H₇⁶⁺ as a centred hexagon: a lower bound from the local energy, built term by term

An electron moves around these fixed nuclei, with positions (x, y, z) in bohr:
  1: charge 1 at (0, 0, 0)
  2: charge 1 at (5, 0, 0)
  3: charge 1 at (2.5, 4.33, 0)
  4: charge 1 at (−2.5, 4.33, 0)
  5: charge 1 at (−5, 0, 0)
  6: charge 1 at (−2.5, −4.33, 0)
  7: charge 1 at (2.5, −4.33, 0)
E is the ground-state energy. In atomic units, without the constant repulsion between the nuclei, H = −∇²/2 + V, where V is the sum over the nuclei of −(charge)/(distance from the nucleus). Write Δ for ∇².
A variational calculation with many Gaussians gives E ≈ −1.7059 (computed). The task is to prove a lower bound without a basis set.

Terms that are alike share a coefficient, and are written as sums:
  Σ is over all the nuclei
  Σ_A is over nucleus 1
  Σ_B is over nuclei 2, 3, 4, 5, 6 and 7
  Σ_K is over the pairs (1, 2), (1, 3), (1, 4), (1, 5), (1, 6) and (1, 7), 5.0 apart
  Σ_L is over the pairs (2, 3), (2, 7), (3, 4), (4, 5), (5, 6) and (6, 7), 5.0 apart
  Σ_T is over the triples (1, 2, 3), (1, 2, 7), (1, 3, 4), (1, 4, 5), (1, 5, 6) and (1, 6, 7)
Inside a sum, a, b and d are the electron's distances from the first, second and third nucleus. So |∇a| = 1 and Δa = 2/a, and c = ∇a·∇b is the cosine of the angle between the directions to the two nuclei. Also r² = x² + y² + z².

The local energy of φ = exp(−S) is
  W = Hφ/φ = V + ΔS/2 − |∇S|²/2.
For any state ψ, integration by parts gives ⟨ψ|H − W|ψ⟩ = ∫|∇ψ − ψ∇φ/φ|²/2 ≥ 0, so E ≥ inf W (Barta's inequality). Here S must be finite inside the region. It may have cusps, but no kink across a surface, which would add a delta function to W. W is concave in the coefficients of S, so optimizing them is a convex problem with one constraint for each configuration, and only a few constraints are active. Adding a multiple of f to S changes W at the rate Δf/2 − ∇S·∇f. It can raise the best bound by at most its coefficient times the sum of these rates, weighted by the active constraints' Lagrange multipliers. Limits are for ε → 0⁺. Where W diverges, the constraint is that its leading coefficient is not negative, and the rates are those of that coefficient. The rates use the printed coefficients. Multipliers and optimized values are only computed. The multipliers add up to 1, apart from those where W diverges, and negligible ones are left out. “Proved” means that W ≥ the bound was verified for all configurations by interval arithmetic on boxes, with 1/r as a coordinate far away, and with each pole bounded through its coefficient. Proved bounds are rounded down, and the gaps and their percentages come from the bounds and E as printed.

Start with S = α Σ_A(a) + β Σ_B(a), a product of orbitals on all the nuclei. W's poles at the nuclei must not be negative, so α ≥ 1 and β ≥ 1. But far away all the ∇a are parallel, so |∇S|² tends to at least 49, and the best bound is only −49/2. S needs each cusp only near its own nucleus.

Each new term comes from a scan of simple ones, with additive constants sized from the variational calculation. Every candidate in turn is added, with all the coefficients roughly optimized, and one is picked by how close its bound comes to the computed E, with a penalty for a long formula. The other candidates shown are sampled afterwards, favouring those that gain, but leaving out any that beat it or nearly tie. Pairs of the candidates shown are tried too, though some may be skipped. A pair is kept only if it looks clearly better than those tried that include the term picked and have no tiny coefficient. The search also tries dropping a term that it added earlier. These tries are reported only when they are adopted.

Round 1. About 110 candidates are tried for a term γf, including these:
  f = Σ_K(ln(a² + b²)), Δf = Σ_K(12/(a² + b²) − 4a²/(a² + b²)² − 4b²/(a² + b²)² − 8abc/(a² + b²)²).
  f = Σ_K(a/(a + b)), Δf = Σ_K(2/(a(a + b)) − 2(2 + c)/(a + b)² − 2a/(b(a + b)²) + 4a(1 + c)/(a + b)³).
  f = ln(2 Σ_A(exp(−0.8a)) + Σ_B(exp(−0.8a))).
  f = Σ_K((a − b)²/(a + b)²), Δf = Σ_K(4(a − b)/(a(a + b)²) − 4(a − b)/(b(a + b)²) + 4(1 − c)/(a + b)² − 4(a − b)²/(a(a + b)³) − 4(a − b)²/(b(a + b)³) + 12(1 + c)(a − b)²/(a + b)⁴).
  f = Σ_T(ln(a² + b² + d²)).
  f = Σ_K(1/(5 + ab)), Δf = Σ_K(−2a/(b(5 + ab)²) − 2b/(a(5 + ab)²) − 2c/(5 + ab)² + 2a²/(5 + ab)³ + 2b²/(5 + ab)³ + 4abc/(5 + ab)³).
With all the coefficients optimized again:
  f | best γ | bound
  Σ_K(ln(a² + b²)) | no gain (meaning under about 1% of what is left to gain)
  Σ_K(a/(a + b)) | no gain
  ln(2 Σ_A(exp(−0.8a)) + Σ_B(exp(−0.8a))) | −1.3 | −1.74
  Σ_K((a − b)²/(a + b)²) | −0.77 | −2.39
  Σ_T(ln(a² + b² + d²)) | no gain
  Σ_K(1/(5 + ab)) | −4.1 | −2.76
Keep ln(2 Σ_A(exp(−0.8a)) + Σ_B(exp(−0.8a))), so that S = α Σ_A(a) + β Σ_B(a) + γ ln(2 Σ_A(exp(−0.8a)) + Σ_B(exp(−0.8a))).
With γ = −1.27, β = 0.056 and α = 0.04, E ≥ −1.745 is proved, which leaves a gap of 0.039 to the computed E.
At the optimum, the active constraints are:
  (1) (1, 0.6, 1), 1.5 from nucleus 1: multiplier 1
  (2) (ε, 0, 0), on nucleus 1: εW → α − 0.758γ − 1 (to three digits), multiplier 0.28
  (3) (2.5 + ε, 4.33, 0), on nucleus 3: εW → β − 0.744γ − 1 (to three digits), multiplier 0.056

Round 2. About 100 candidates are tried for a term δf, including these:
  f = ln(0.7 Σ_A(exp(−a)) + Σ_B(exp(−a))).
  f = Σ_K(1/(2 + ab)), Δf = Σ_K(−2a/(b(2 + ab)²) − 2b/(a(2 + ab)²) − 2c/(2 + ab)² + 2a²/(2 + ab)³ + 2b²/(2 + ab)³ + 4abc/(2 + ab)³).
  f = ln(Σ(a)), for which, with m for the sum, ∇m = Σ((1)∇a), Δm = Σ(2/a) and Δf = Δm/m − |∇m|²/m².
  f = Σ_A(a²/(1 + a)), Δf = Σ_A(6/(1 + a) − 6a/(1 + a)² + 2a²/(1 + a)³).
  f = Σ_A(√(0.5 + a²)), Δf = Σ_A(3/√(0.5 + a²) − a²/((0.5 + a²)√(0.5 + a²))).
With all the coefficients optimized again:
  f | rates at (1), (2), (3) | weighted sum | best δ | bound
  ln(0.7 Σ_A(exp(−a)) + Σ_B(exp(−a))) | 0.38, −0.95, −0.98 | 0.059 | 0.37 | −1.731
  Σ_K(1/(2 + ab)) | 0.27, −7.5, −1.2 | −1.9 | −0.0017 | −1.741
  ln(Σ(a)) | −0.0147, 0.0333, 0.0236 | −0.0041 | −1.3 | −1.742
  Σ_A(a²/(1 + a)) | −0.19, 0, 0 | −0.19 | −0.010 | −1.742
  Σ_A(√(0.5 + a²)) | −0.22, 0, 0 | −0.22 | −0.0091 | −1.742
Keep ln(0.7 Σ_A(exp(−a)) + Σ_B(exp(−a))), so that S = α Σ_A(a) + β Σ_B(a) + γ ln(2 Σ_A(exp(−0.8a)) + Σ_B(exp(−0.8a))) + δ ln(0.7 Σ_A(exp(−a)) + Σ_B(exp(−a))).
With δ = 0.37, γ = −1.76, β = 0.055 and α = 0.016, E ≥ −1.732 is proved, which leaves a gap of 0.026.
At the optimum, the active constraints are:
  (1) (0, 0, 1.14), 1.1 from nucleus 1: multiplier 0.67
  (2) (1.1, 2, 0), 2.3 from nucleus 1: multiplier 0.33
  (3) (ε, 0, 0), on nucleus 1: εW → α − 0.758γ − 0.945δ − 1 (to three digits), multiplier 0.19
  (4) (2.5 + ε, 4.33, 0), on nucleus 3: εW → β − 0.744γ − 0.982δ − 1 (to three digits), multiplier 0.045

Round 3. About 90 candidates are tried for a term ηf, including these:
  f = Σ_L(ab/(a + b)), Δf = Σ_L(2a/(b(a + b)) + 2b/(a(a + b)) + 2c/(a + b) − 2a(2 + c)/(a + b)² − 2b(2 + c)/(a + b)² + 4ab(1 + c)/(a + b)³).
  f = 1/Σ(a), for which, with m for the sum, ∇m = Σ((1)∇a), Δm = Σ(2/a) and Δf = 2|∇m|²/m³ − Δm/m².
  f = Σ_A(1/(2 + a²)), Δf = Σ_A(8a²/(2 + a²)³ − 6/(2 + a²)²).
  f = Σ_K((a − b)⁴), Δf = Σ_K(8(a − b)³/a − 8(a − b)³/b + 24(1 − c)(a − b)²).
With all the coefficients optimized again:
  f | rates at (1), (2), (3), (4) | weighted sum | best η | bound
  Σ_L(ab/(a + b)) | −0.25, 0.31, 0, 2.0 | 0.025 | no gain
  1/Σ(a) | 0.00056, 0.000047, −0.0011, −0.00056 | 0.00016 | 33 | −1.7272
  Σ_A(1/(2 + a²)) | 0.088, 0.057, 0, 0 | 0.078 | 0.055 | −1.7281
  Σ_K((a − b)⁴) | 1100, 40, −3000, −500 | 160 | no gain
Keep 1/Σ(a), so that S = α Σ_A(a) + β Σ_B(a) + γ ln(2 Σ_A(exp(−0.8a)) + Σ_B(exp(−0.8a))) + δ ln(0.7 Σ_A(exp(−a)) + Σ_B(exp(−a))) + η/Σ(a).
With η = 30, δ = 0.35, γ = −1.75, β = 0.08 and α = 0.038, E ≥ −1.728 is proved, which leaves a gap of 0.022.
At the optimum, the active constraints are:
  (1) (1, 1.8, 0), 2.1 from nucleus 1: multiplier 0.66
  (2) (0, 0, 1.06), 1.1 from nucleus 1: multiplier 0.3
  (3) (2.9, 5.1, 0), 0.87 from nucleus 3: multiplier 0.04
  (4) (ε, 0, 0), on nucleus 1: εW → α − 0.758γ − 0.945δ − 0.00111η − 1 (to three digits), multiplier 0.24

Round 4. About 90 candidates are tried for a term ζf, including these:
  f = Σ_K(1/(2 + ab)).
  f = ln(2 Σ_A(exp(−2a)) + Σ_B(exp(−2a))).
  f = Σ_K(1/(0.5 + ab)), Δf = Σ_K(−2a/(b(0.5 + ab)²) − 2b/(a(0.5 + ab)²) − 2c/(0.5 + ab)² + 2a²/(0.5 + ab)³ + 2b²/(0.5 + ab)³ + 4abc/(0.5 + ab)³).
  f = ln(2 Σ_A(exp(−a)) + Σ_B(exp(−a))).
With all the coefficients optimized again:
  f | rates at (1), (2), (3), (4) | weighted sum | best ζ | bound
  Σ_K(1/(2 + ab)) | 0.12, 0.47, 0.20, −7.5 | −1.6 | −0.00065 | −1.7267
  ln(2 Σ_A(exp(−2a)) + Σ_B(exp(−2a))) | 0.91, 0.20, 0.47, −2.0 | 0.20 | 0.027 | −1.7241
  Σ_K(1/(0.5 + ab)) | 0.16, 0.91, 0.35, −120 | −28 | −0.00016 | −1.7267
  ln(2 Σ_A(exp(−a)) + Σ_B(exp(−a))) | 0.33, 0.13, 0.26, −0.98 | 0.032 | 0.053 | −1.7264
Keep ln(2 Σ_A(exp(−2a)) + Σ_B(exp(−2a))), so that S = α Σ_A(a) + β Σ_B(a) + γ ln(2 Σ_A(exp(−0.8a)) + Σ_B(exp(−0.8a))) + δ ln(0.7 Σ_A(exp(−a)) + Σ_B(exp(−a))) + η/Σ(a) + ζ ln(2 Σ_A(exp(−2a)) + Σ_B(exp(−2a))).
With ζ = 0.03, η = 40, δ = 0.53, γ = −2.06, β = 0.079 and α = 0.05, E ≥ −1.725 is proved, which leaves a gap of 0.019.
At the optimum, the active constraints are:
  (1) (0, 0, 0.84), 0.84 from nucleus 1: multiplier 0.7
  (2) (1, 1.8, 0), 2.1 from nucleus 1: multiplier 0.2
  (3) (1.5, 2.5, 0), 2.1 from nucleus 3: multiplier 0.06
  (4) (2.9, 5, 0), 0.78 from nucleus 3: multiplier 0.04

Round 5. About 70 candidates are tried for a term κf, including these:
  f = z²/(2 + r²), Δf = 2/(2 + r²) − 14z²/(2 + r²)² + 8r²z²/(2 + r²)³.
  f = ln(0.5 Σ_A(exp(−0.5a)) + Σ_B(exp(−0.5a))).
  f = Σ_K((a − b)³), Δf = Σ_K(−6a²/b + 30a + 6b²/a − 30b − 12ac + 12bc).
  f = Σ_L(ln(2 + (a − b)²)), Δf = Σ_L(4(a − b)/(a(2 + (a − b)²)) − 4(a − b)/(b(2 + (a − b)²)) + 4(1 − c)/(2 + (a − b)²) + 8(a − b)²(c − 1)/(2 + (a − b)²)²).
  f = Σ_L(ab/(a + b)).
With all the coefficients optimized again:
  f | rates at (1), (2), (3), (4) | weighted sum | best κ | bound
  z²/(2 + r²) | −0.68, 0.16, 0.095, 0.028 | −0.44 | −0.014 | −1.7204
  ln(0.5 Σ_A(exp(−0.5a)) + Σ_B(exp(−0.5a))) | 0.052, −0.022, −0.095, 0.13 | 0.032 | 0.051 | −1.7230
  Σ_K((a − b)³) | −83, −39, 4.9, −88 | −69 | −0.000026 | −1.7227
  Σ_L(ln(2 + (a − b)²)) | 2.9, −2.2, −1.7, −1.2 | 1.4 | 0.0016 | −1.7224
  Σ_L(ab/(a + b)) | −0.063, 0.28, 0.48, −2.4 | −0.055 | −0.037 | −1.7225
Keep z²/(2 + r²), so that S = α Σ_A(a) + β Σ_B(a) + γ ln(2 Σ_A(exp(−0.8a)) + Σ_B(exp(−0.8a))) + δ ln(0.7 Σ_A(exp(−a)) + Σ_B(exp(−a))) + η/Σ(a) + ζ ln(2 Σ_A(exp(−2a)) + Σ_B(exp(−2a))) + κz²/(2 + r²).
With κ = −0.014, ζ = 0.04, η = 20, δ = 0.54, γ = −2.123, β = 0.076 and α = 0.003, E ≥ −1.7209 is proved, which leaves a gap of 0.015.

In all, S = 0.003 Σ_A(a) + 0.076 Σ_B(a) − 2.123 ln(2 Σ_A(exp(−0.8a)) + Σ_B(exp(−0.8a))) + 0.54 ln(0.7 Σ_A(exp(−a)) + Σ_B(exp(−a))) + 20/Σ(a) + 0.04 ln(2 Σ_A(exp(−2a)) + Σ_B(exp(−2a))) − 0.014z²/(2 + r²)
gives E ≥ −1.7209. The gap is 0.88% of the binding energy, −E.